Effective mass along ∇y from the ground state's density, in a monoclinic lattice with space group Pm

In the infinite continuum, H = −∇² + (∇²√ρ)/√ρ has ground state √ρ, where

ρ = 1 + 0.15 C₁ − 0.1 C₂ + 0.1 C₃ + 0.35 C₄
C₁ = cos x
C₂ = sin x
C₃ = cos z
C₄ = sin x cos y

The coordinates are the phases of the reciprocal basis vectors, in which ∇² = ∂x² + 0.5∂x∂z + 1.25∂y² + 1.5∂z². For small k along ∇y the lowest band is φ|k|². Bound φ = m/m*, which is also a mean-field condensate's superfluid fraction at this density.

Bounds are rounded outwards (lower ones down, upper ones up). Percentages come from the printed numbers.

For periodic u, the state √ρ exp(iκ(y + u)) has energy κ²J, where J = ⟨ρ|∇(y + u)|²⟩ is a mean over the cell. The best u is exact to order κ², so φ = min J/1.25. Subdividing the cell proves 0.42 ≤ ρ ≤ 1.58, so φ ≥ 0.42. By Cauchy–Schwarz, any conserved current also gives a lower bound. A uniform one gives φ ≥ 1/⟨1/ρ⟩ ≥ 0.94, and straight streamlines (Leggett) the mean of each line's harmonic mean, φ ≥ 0.96. At fixed y, ρ averages to 1, so no u(y) improves on φ ≤ 1.

Any u has a residual r = ∇·ρ∇(y + u), and correcting it would lower J by exactly ⟨r (−∇·ρ∇)⁻¹ r⟩. Replacing ρ there by its extremes puts the minimum between J − R/0.42 and J − R/1.58, where R = ⟨r (−∇²)⁻¹ r⟩. These eight waves are needed, with −∇²f = tf:

wave | t | mean square
f₁ = sin x sin y | 2.25 | 1/4
f₂ = sin y | 1.25 | 1/2
f₃ = sin(x − z) sin y | 3.25 | 1/4
f₄ = sin(x + z) sin y | 4.25 | 1/4
f₅ = sin 2y | 5 | 1/2
f₆ = sin 2x sin y | 5.25 | 1/4
f₇ = cos 2x sin y | 5.25 | 1/4
f₈ = cos 2x sin 2y | 9 | 1/4

∇y·∇C₁ = 0, ∇y·∇C₂ = 0, ∇y·∇C₃ = 0 and ∇y·∇C₄ = −1.25 f₁. So u = 0 has r = −0.4375 f₁ and R = 0.4375²×(1/4)/2.25 ≈ 0.02127, giving 0.959 ≤ φ ≤ 0.990, which gains nothing from below. Next vary u in f₁.

−∇·(C₁∇f₁) = (13/8) f₆
−∇·(C₂∇f₁) = (5/8) f₂ − (13/8) f₇
−∇·(C₃∇f₁) = f₃ + (5/4) f₄
−∇·(C₄∇f₁) = (5/8) f₅ − (9/8) f₈

With coefficient c₁, J = 1.25 + 0.21875 c₁ + 0.5625 c₁². Near its minimum, u = −0.19 f₁ has J ≈ 1.228744 and
r = −0.01 f₁ − 0.011875 f₂ + 0.019 f₃ + 0.02375 f₄ + 0.0415625 f₅ + 0.0463125 f₆ + 0.030875 f₇ − 0.0748125 f₈.
Then R ≈ 0.000604 (its largest parts being 29% from f₅, 26% from f₈ and 17% from f₆), so 0.98184 ≤ φ ≤ 0.98269. The best u has the symmetry of ∇y·∇ρ, and all such waves up to a cutoff give:

symmetrized waves in u | J/1.25 ≤ | φ ≥ | φ ≤ | width/(1 − φ) | time
3 with t ≤ 2.25 | 0.98294 | 0.98186 | 0.98266 | 4.6% | 1 ms
7 with t ≤ 3.25 | 0.98292 | 0.98188 | 0.98265 | 4.4% | 5 ms
16 with t ≤ 6 | 0.98261 | 0.98225 | 0.98252 | 1.5% | 1 ms
36 with t ≤ 9.5 | 0.982460 | 0.982426 | 0.982451 | 0.14% | 1 ms
81 with t ≤ 16.75 | 0.9824453 | 0.9824413 | 0.9824443 | 0.017% | 6 ms
180 with t ≤ 26.5 | 0.98244353 | 0.98244322 | 0.98244345 | 0.0013% | 3 ms

So 1.01787029 ≤ m*/m ≤ 1.01787053. Second order in ρ − 1 gives 1 − 0.02127/1.25, which is provably too high, by about 3.1% of 1 − φ. Along ∇x, φ lies in [0.9688, 0.9689], so that direction is heavier. Along ∇z, φ lies in [0.9935, 0.9936], so that direction is lighter.

Changing the modulation gives:

ρ | second order | certified φ
1 + 0.075 C₁ − 0.05 C₂ + 0.05 C₃ + 0.175 C₄ | 0.9957 | [0.9957, 0.9958]
1 − 0.1 C₂ + 0.1 C₃ + 0.35 C₄ | 0.9830 | [0.9825, 0.9826]
1 + 0.15 C₁ + 0.1 C₃ + 0.35 C₄ | 0.9830 | [0.9825, 0.9826]
1 + 0.15 C₁ − 0.1 C₂ + 0.35 C₄ | 0.9830 | [0.9825, 0.9826]
1 + 0.15 C₁ − 0.1 C₂ + 0.1 C₃ | 1 | 1